Two-sided bounds on the three lowest D levels of charges −2, −1, +4 with masses 1, 3, ∞

Particles 1, 2 and 3 have charges −2, −1, +4 and masses 1, 3, ∞, and move in continuous space. With ħ = 1,
H = p₁²/2 + p₂²/6 − 8/r₁ − 4/r₂ + 2/r₁₂,
where r₁ and r₂ are measured from particle 3.
The D sector has L = 2 and even parity. Its continuum starts at E∞ = −32, the 1s energy of the pair (1, 3). Enclose its lowest levels E₁ ≤ E₂ ≤ E₃, relative to the binding energies Bₖ = E∞ − Eₖ.

Bounds and the final ranges are rounded outwards (lower ends down, upper ends up). Gaps, shortfalls and percentages come from the printed numbers, unless stated otherwise.

Dropping the repulsion. Removing the positive term 2/r₁₂ lowers every level and leaves the hydrogenic energies −32/n₁² − 24/n₂², of which those with both particles above 1s lie in the continuum. So E₁ ≥ −34.66667 (1s3d), E₂ ≥ −33.50000 (1s4d), E₃ ≥ −32.96000 (1s5d) and E₄ ≥ −32.66667 (1s6d). Particle 1's orbital is named first. The radial functions begin 1s ∝ exp(−8r₁), 3d ∝ r₂² exp(−4r₂), 4d ∝ r₂²(1 − r₂) exp(−3r₂), 5d ∝ r₂²(1 − 1.6r₂ + 0.549r₂²) exp(−2.4r₂) and 6d ∝ r₂²(1 − 2r₂ + (8/7)r₂² − (4/21)r₂³) exp(−2r₂).

Bazley's projection. Part of the repulsion can be put back: summed over the lowest j of these states, Cauchy–Schwarz gives 1/r₁₂ ≥ Σ |m⟩(D⁻¹)ₘₙ⟨n| with Dₘₙ = ⟨m|r₁₂|n⟩. For 1s3d, 1s4d, 1s5d and 1s6d,
D ≈ [0.896, −0.277, −0.108, −0.0629; −0.277, 1.76, −0.511, −0.200; −0.108, −0.511, 2.88, −0.790; −0.0629, −0.200, −0.790, 4.26],
2D⁻¹ ≈ [2.40, 0.445, 0.194, 0.0923; 0.445, 1.30, 0.280, 0.120; 0.194, 0.280, 0.796, 0.164; 0.0923, 0.120, 0.164, 0.507],
whose diagonal keeps 90%, 87%, 83% and 76% of their mean repulsions 2.66, 1.49, 0.957 and 0.665. Adding such a matrix, unrounded, to the j energies and diagonalizing gives the bounds below, for some of the j tried. States left out keep their energies, and are named in brackets where they set a bound.
j | up to | E₁ ≥ | E₂ ≥ | E₃ ≥ | E₄ ≥
1 | 1s3d | −33.50000 (1s4d) | −32.96000 (1s5d) | −32.66667 (1s6d) | −32.48980 (1s7d)
2 | 1s4d | −32.96000 (1s5d) | −32.68222 | −32.66667 (1s6d) | −32.48980 (1s7d)
3 | 1s5d | −32.68459 | −32.66667 (1s6d) | −32.48980 (1s7d) | −32.37500 (1s8d)
4 | 1s6d | −32.68459 | −32.48980 (1s7d) | −32.38256 | −32.37500 (1s8d)
5 | 1s7d | −32.68459 | −32.38259 | −32.37500 (1s8d) | −32.29630 (1s9d)
6 | 1s8d | −32.68459 | −32.38259 | −32.29630 (1s9d) | −32.24389
7 | 1s9d | −32.68459 | −32.38259 | −32.24389 | −32.24000 (1s10d)
8 | 1s10d | −32.68459 | −32.38259 | −32.24389 | −32.19835 (1s11d)
9 | 1s11d | −32.68459 | −32.38259 | −32.24389 | −32.16892
15 | 1s17d | −32.68458 | −32.38259 | −32.24389 | −32.16892

Temple and Lehmann. Take the bound on E₄, rounded down, as ρ = −32.169. No level lies between E₃ and ρ, so (H − E₃)(H + 32.169) ≥ 0. Any ψ with ⟨H⟩ < −32.169 and variance σ² then gives E₃ ≥ ⟨H⟩ − σ²/(−32.169 − ⟨H⟩). Temple's bound uses the third Rayleigh–Ritz function, and Lehmann's the function that maximizes the right-hand side, among
ψ = [w₂²P(Ω) + w₁w₂P(Ω − 2) + w₁²P(Ω − 4)] exp(−8r₁ − 0.92r₂) + [w₁²P(Ω − 1) + w₁w₂P(Ω − 2)] exp(−0.92r₁ − 12r₂) + [w₂²P(Ω − 2) + w₁w₂P(Ω − 3)] exp(−6.2r₁ − 6.2r₂),
where wⱼ = xⱼ + iyⱼ, and each P(n) is any polynomial of degree n in r₁, r₂, r₁₂ (absent for n < 0). For φ = w₂² exp(−8r₁ − 0.92r₂), with θᵢ the angle at particle i,
Hφ/φ ≈ −32.141 − 3.08/r₂ + 2/r₁₂,
[H, r₁₂]φ/φ ≈ −2/r₁₂ + 8 cos θ₁ + 0.307 cos θ₂ + (2/3)w₁/(w₂r₁₂),
so a factor 1 + 1.5r₁₂ cancels φ's pole at r₁₂ = 0. The table gives the Ritz upper bound, that function's variance, the two lower bounds, and the gap from Lehmann to Ritz.
Ω | terms | Ritz | σ² | Temple | Lehmann | gap/B₃ | seconds
1 | 5 | −25.41 | 0.198 | – | – | – | 0.02
2 | 17 | −32.217 | 0.0126 | −32.48 | −32.260 | 0.18 | 0.05
3 | 43 | −32.234 | 0.0218 | −32.57 | −32.245 | 0.046 | 0.1
4 | 90 | −32.2396 | 0.00931 | −32.38 | −32.2441 | 0.019 | 0.4
5 | 165 | −32.2403 | 9.79e-4 | −32.255 | −32.2417 | 0.0058 | 1
6 | 275 | −32.24043 | 8.41e-5 | −32.2417 | −32.24068 | 0.0010 | 4
Up to Ω = 1 the Ritz value exceeds −32.169, so no lower bound is given. Interval arithmetic certifies −32.24068 ≤ E₃ ≤ −32.24043, and the upper bound gives the scale B₃ ≈ 0.2404.

A certificate of 10 terms:
ψ = (1 + 0.01r₁₂ − 0.36r₂² − 0.0059r₂r₁₂ + 0.068r₂³ + 0.00076r₂²r₁₂) w₂² exp(−8r₁ − 0.92r₂) + (1.2 − 1.9r₂ − 2.6r₁ + 2.4r₁₂) w₂² exp(−6.2r₁ − 6.2r₂)
has ⟨H⟩ ≈ −32.20450 and σ² ≈ 0.001463. Subtracting 0.001463/0.0355 gives E₃ ≥ −32.2458, which is 0.022 B₃ short of the upper bound. Refitting without each term in turn, with unrounded coefficients, multiplies the shortfall by 6.4, 1.1, 12, 1.1, 17, 1.1, 1.1, 1.1, 1.1, 1.4. With so few terms the bound is still weaker than Bazley's −32.24389.

Uncertified moments of three trial functions for E₃, where a cusp is the mean logarithmic slope of ψ at contact:
function | Ritz, Ω = 2 | Lehmann, Ω = 2 | Ritz, Ω = 6
⟨r₁⟩ | 0.1876 | 0.1875 | 0.1875
⟨r₂⟩ | 7.832 | 7.768 | 5.737
⟨r₁₂⟩ | 7.834 | 7.770 | 5.741
⟨1/r₁₂⟩ | 0.1516 | 0.1399 | 0.2405
cusp in r₁ (Kato's value: −8) | −7.998 | −8.000 | −8.000

Level 2. The lower bound on E₃, rounded down, now serves as ρ = −32.241, with
ψ = [w₂²P(Ω) + w₁w₂P(Ω − 2) + w₁²P(Ω − 4)] exp(−8r₁ − 1.2r₂) + [w₁²P(Ω − 1) + w₁w₂P(Ω − 2)] exp(−1.2r₁ − 12r₂) + [w₂²P(Ω − 2) + w₁w₂P(Ω − 3)] exp(−6.2r₁ − 6.2r₂). Its first term has Hφ/φ ≈ −32.24 − 2.8/r₂ + 2/r₁₂.
Ω | terms | Ritz | σ² | Temple | Lehmann | gap/B₂ | seconds
1 | 5 | −32.352 | 0.0105 | −32.447 | −32.422 | 0.19 | 0.02
2 | 17 | −32.371 | 0.0262 | −32.58 | −32.384 | 0.035 | 0.06
3 | 43 | −32.3755 | 0.00451 | −32.410 | −32.3775 | 0.0053 | 0.2
4 | 90 | −32.37580 | 9.34e-4 | −32.3828 | −32.37664 | 0.0022 | 0.5
5 | 165 | −32.37581 | 1.50e-4 | −32.3770 | −32.37623 | 0.0011 | 1
6 | 275 | −32.375816 | 3.45e-5 | −32.37608 | −32.37593 | 3.0e-4 | 5
At Ω = 2, by the unrounded values, Lehmann gives up about 0.066 in ⟨H⟩ to cut σ² from 0.0262 to 0.00505. So −32.37593 ≤ E₂ ≤ −32.375816, and the upper bound gives the scale B₂ ≈ 0.3758.

A certificate of 9 terms:
ψ = (r₂ + 0.024r₁₂ − 0.1r₁r₂ + 0.1r₁r₁₂ − 0.0043r₁₂² − 0.15r₂³ + 0.036r₁r₂² − 0.036r₁r₂r₁₂) w₂² exp(−8r₁ − 1.2r₂) + (0.21r₁₂) w₂² exp(−6.2r₁ − 6.2r₂)
has ⟨H⟩ ≈ −32.29329 and σ² ≈ 0.004428. Subtracting 0.004428/0.05229 gives E₂ ≥ −32.3780, which is 0.0058 B₂ short of the upper bound. Refitted without each term in turn, the shortfall grows by factors of 28, 1.3, 1.3, 1.3, 1.4, 87, 1.4, 1.4, 1.0.

What mattered for E₂. With the space at Ω = 4 restricted in one way at a time, the unrounded bounds lie this far from the unrounded Ritz value at Ω = 6, in units of B₂:
restriction | terms | Ritz above | Lehmann below
full space | 90 | 3.8e-5 | 0.0022
without exp(−1.2r₁ − 12r₂) | 60 | 3.8e-5 | 0.0022
without exp(−6.2r₁ − 6.2r₂) | 76 | 8.8e-4 | 0.0027
no r₁₂ in P | 47 | 0.0010 | 0.0072
even powers of r₁₂ in P | 60 | 2.3e-4 | 0.0034
P linear in r₁₂ | 73 | 5.6e-5 | 0.0025
P quadratic in r₁₂ | 85 | 3.8e-5 | 0.0022
only the factor w₂² | 45 | 6.4e-5 | 0.0023
exact cusps for each factor and exponential | 59 | 0.043 | 0.0038

Level 1. The lower bound on E₂, rounded down, now serves as ρ = −32.376, with
ψ = [w₂²P(Ω) + w₁w₂P(Ω − 2) + w₁²P(Ω − 4)] exp(−8r₁ − 3.4r₂) + [w₁²P(Ω − 1) + w₁w₂P(Ω − 2)] exp(−3.4r₁ − 12r₂) + [w₂²P(Ω − 2) + w₁w₂P(Ω − 3)] exp(−6.2r₁ − 6.2r₂). Its first term has Hφ/φ ≈ −33.927 − 0.6/r₂ + 2/r₁₂.
Ω | terms | Ritz | σ² | Temple | Lehmann | gap/B₁ | seconds
0 | 1 | −32.34 | 0.904 | – | – | – | 0.01
1 | 5 | −32.605 | 0.146 | −33.25 | −33.10 | 0.74 | 0.01
2 | 17 | −32.657 | 0.126 | −33.11 | −32.718 | 0.091 | 0.05
3 | 43 | −32.6668 | 0.0527 | −32.85 | −32.6736 | 0.010 | 0.1
4 | 90 | −32.66822 | 0.00875 | −32.699 | −32.66902 | 0.0012 | 0.3
5 | 165 | −32.668357 | 8.37e-4 | −32.6713 | −32.668457 | 1.5e-4 | 1
6 | 275 | −32.668366 | 6.32e-5 | −32.66859 | −32.668387 | 3.1e-5 | 3
Up to Ω = 0 the Ritz value exceeds −32.376, so no lower bound is given. At Ω = 2, by the unrounded values, Lehmann gives up about 0.0073 in ⟨H⟩ to cut σ² from 0.126 to 0.0185. So −32.668387 ≤ E₁ ≤ −32.668366, and the upper bound gives the scale B₁ ≈ 0.6684.

A certificate of 8 terms:
ψ = (r₂ − 0.54r₂² − 0.17r₁r₂ + 0.16r₁r₁₂ + 0.56r₂³) w₂² exp(−8r₁ − 3.4r₂) + (0.19 − 0.46r₁ + 0.21r₁₂) w₂² exp(−6.2r₁ − 6.2r₂)
has ⟨H⟩ ≈ −32.6645 and σ² ≈ 0.0115. Subtracting 0.0115/0.2885 gives E₁ ≥ −32.705, which is 0.055 B₁ short of the upper bound. Refitted without each term in turn, the shortfall grows by factors of 4.2, 1.3, 2.1, 1.9, 2.4, 1.5, 1.9, 1.8. With so few terms the bound is still weaker than Bazley's −32.68458.

Lehmann's bound on E₁ at Ω = 4, with other proved values of ρ, each rounded down, and its shortfall from the upper bound −32.668366:
level that ρ bounds, and how | ρ | E₁ ≥ | shortfall/B₁
E₂, Bazley, j = 3 | −32.66667 | −33.02 | 0.53
E₂, Bazley, j = 15 | −32.383 | −32.66908 | 0.0011
E₂, as above | −32.376 | −32.66902 | 9.8e-4

Bazley's slack. At j = 15, with an eigenvector of about 0.708 1s4d − 0.696 1s3d − 0.12 1s5d + 0.0014 1s8d + …, the bound E₁ ≥ −32.68458 falls short of the best upper bound by 0.024 B₁. By the unrounded bounds, adding the single state 2p2p recovers 4.9% of the shortfall, 2s3d 1.6%, 2p3p 12%, 3p2p 0.44%, 3d2s 0.0032% and 3s3d 0.14%. These gains needn't add, and these states together recover 17%.

What follows. Far out, particle 2 feels −2/r and has reduced mass 3, so B = 6/ν² defines an effective quantum number ν. The last 3 columns show how far each lower bound falls short of the best upper one, divided by that level's scale.
k | Bₖ | ν | no repulsion | Bazley | Lehmann
1 | 0.668366 to 0.668387 | 2.9961 to 2.9962 | 3.0 | 0.024 | 3.1e-5
2 | 0.375816 to 0.375930 | 3.9950 to 3.9957 | 3.0 | 0.018 | 3.0e-4
3 | 0.24043 to 0.24068 | 4.992 to 4.996 | 3.0 | 0.014 | 0.0010